Pairing of 16 active neutrons in orbits of a spherical Nilsson potential: quasi-spin bounds

Above a frozen core, the model keeps three levels (0j15/2, 2d5/2, 1g7/2) at ε = 0, 1.5, 2.5 MeV, with room for 8, 3, 4 time-reversed pairs. Of the 16 neutrons, one in 0j15/2 and one in 2d5/2 stay unpaired (seniority 2), and their fixed energy 1.5 is left out. With p_j pairs in level j, and S₊ = Σ S_j₊ creating a pair in any state,
H = 3 p₂ + 5 p₃ − G S₊S₋, G = 1 MeV.
Bound the lowest energy E in this sector.

Bounds are rounded outwards (lower ones down, upper ones up), and the terms that go into them to the safe side. Gaps come from the printed numbers, unless stated otherwise.

Blocking leaves Ω = 7, 2, 4 places for 7 pairs. The levels are quasi-spins 7/2, 1, 2, with S_j₊S_j₋ = p_j(Ω_j − p_j + 1). The Fermi sea p = (7, 0, 0) gives E ≤ 0 − 1·(7·1) = −7. The total quasi-spin is ≤ 13/2, so its Casimir gives S₊S₋ ≤ 7·7 = 49 and E ≥ 0 − 1·49 = −49. The state φ that attains 49 fills each level to 7/13, and has energy (7/13)·26 − 49 ≤ −35.00.

Cauchy–Schwarz. Here the hole ordering S₊S₋ = S₋S₊ + 1 does better. With weights w = 0.5, 0.18, 0.32 of sum 1, S₋S₊ ≤ Σ S_j₋S_j₊/w_j, so H ≥ Σ f_j(p_j) − 1 with convex f_j:
f₁ = −(1/0.5)(p + 1)(7 − p), increments −10.00, −6.00, −2.00, 2.00, 6.00, 10.00, 14.00
f₂ = 3 p − (1/0.18)(p + 1)(2 − p), increments 3.00, 14.11
f₃ = 5 p − (1/0.32)(p + 1)(4 − p), increments −1.25, 5.00, 11.25, 17.50
The 7 smallest increments end at 5.00 (next: 6.00) and give p = (4, 1, 2), so E ≥ −30 − 8.112 − 8.75 − 1 ≥ −47.87.

Schur complement. The state φ draws 7 of 13 places without replacement, so its energy variance is (7·6/12)·[118/13 − (26/13)²] ≤ 17.77. Orthogonal to φ the quasi-spin is ≤ 11/2, so S₊S₋ ≤ 6·6 and H ≥ 0 − 1·36 = −36. The lower root of (−35 − E)(−36 − E) = 17.77 gives E ≥ −39.75.

Barta. No off-diagonal element of H is positive, so E is at least the least local energy Hψ/ψ of any ψ > 0. With the amplitude Π x_j^p_j on each placement of the 7 pairs, Hψ/ψ = Σ 2ε_j p_j − G[7 + (Σ p_j/x_j)(Σ (Ω_j − p_j) x_j)]. For x = 1, 0.772, 0.692, the five lowest of the 15 fillings p and the highest are
(1, 2, 4): 26 − 1·(7 + 9.3711·6) ≥ −37.23
(5, 2, 0): 6 − 1·(7 + 7.591·4.768) ≥ −37.20
(7, 0, 0): 0 − 1·(7 + 7·4.312) ≥ −37.19
(6, 1, 0): 3 − 1·(7 + 7.296·4.54) ≥ −37.13
(2, 2, 3): 21 − 1·(7 + 8.926·5.692) ≥ −36.81
(4, 0, 3): 15 − 1·(7 + 8.336·5.236) ≥ −35.65
So E ≥ −37.23.

Two-level pieces. Write H as a sum of two pieces, each with one step of the spectrum and a share of G, so that E is at least the sum of their minima. With q pairs above level k, a piece is tridiagonal in q, for two quasi-spins that Perron–Frobenius makes maximal.
k | piece | quasi-spins | q | lowest ≥
1 | 3 q − 0.62 S₊S₋ | 7/2, 3 | 0 to 6 | −21.663
2 | 2 q − 0.38 S₊S₋ | 9/2, 2 | 0 to 4 | −14.921
Piece 1 has diagonal (−4.34, −8.16, −9.5, −8.36, −4.74, 1.36, 9.94) and off-diagonal −0.62·(√42, √120, √180, √192, √150, √72). Shifted by 21.663, its pivots are 17.3, 12.6, 8.49, 5.16, 2.61, 0.935, 2.0 > 0.
Piece 2 has diagonal (−7.98, −8.64, −7.78, −5.4, −1.5) and off-diagonal −0.38·(√84, 12, √150, √96). Shifted by 14.921, its pivots are 6.94, 4.53, 2.55, 1.04, 0.11 > 0.
Summing both, E ≥ −36.584.

The projected BCS state (S₁₊ + 0.79 S₂₊ + 0.68 S₃₊)⁷|blocked⟩/7! has a squared norm of about 242, the t⁷ coefficient of (1 + t)⁷ (1 + 0.6241 t)² (1 + 0.4624 t)⁴. It has ⟨p⟩ ≈ 4.35, 0.991, 1.66 and, from unrounded values, Σ 2ε_j⟨p_j⟩ ≤ 11.27639 and ⟨S₊S₋⟩ ≥ 47.6467, so E ≤ 11.27639 − 1·47.6467 ≤ −36.3703. Barta's least and greatest local energies Hψ/ψ for a converged ψ > 0 (15 components, 10 ms) give −36.3714 ≤ E ≤ −36.3713, with ⟨p⟩ ≈ 4.35, 0.995, 1.65. That upper bound is a gain of 29.3713 MeV on the sea, of which this projected state misses 0.0034%.

The column G = 1 gives the gap from each lower bound above to −36.3713, as a share of that gain. The other two use their own gains, and retuned, unrounded bounds.
method | G = 0.25 | G = 1 | G = 4 | time
Casimir | 463% | 43% | 8.8% | <1 ms
Cauchy–Schwarz | 89% | 39% | 31% | 50 ms
Schur | 367% | 12% | 0.078% | <1 ms
Barta | 82% | 2.9% | 0.14% | 20 ms
two-level pieces | 36% | 0.72% | 0.034% | 9 ms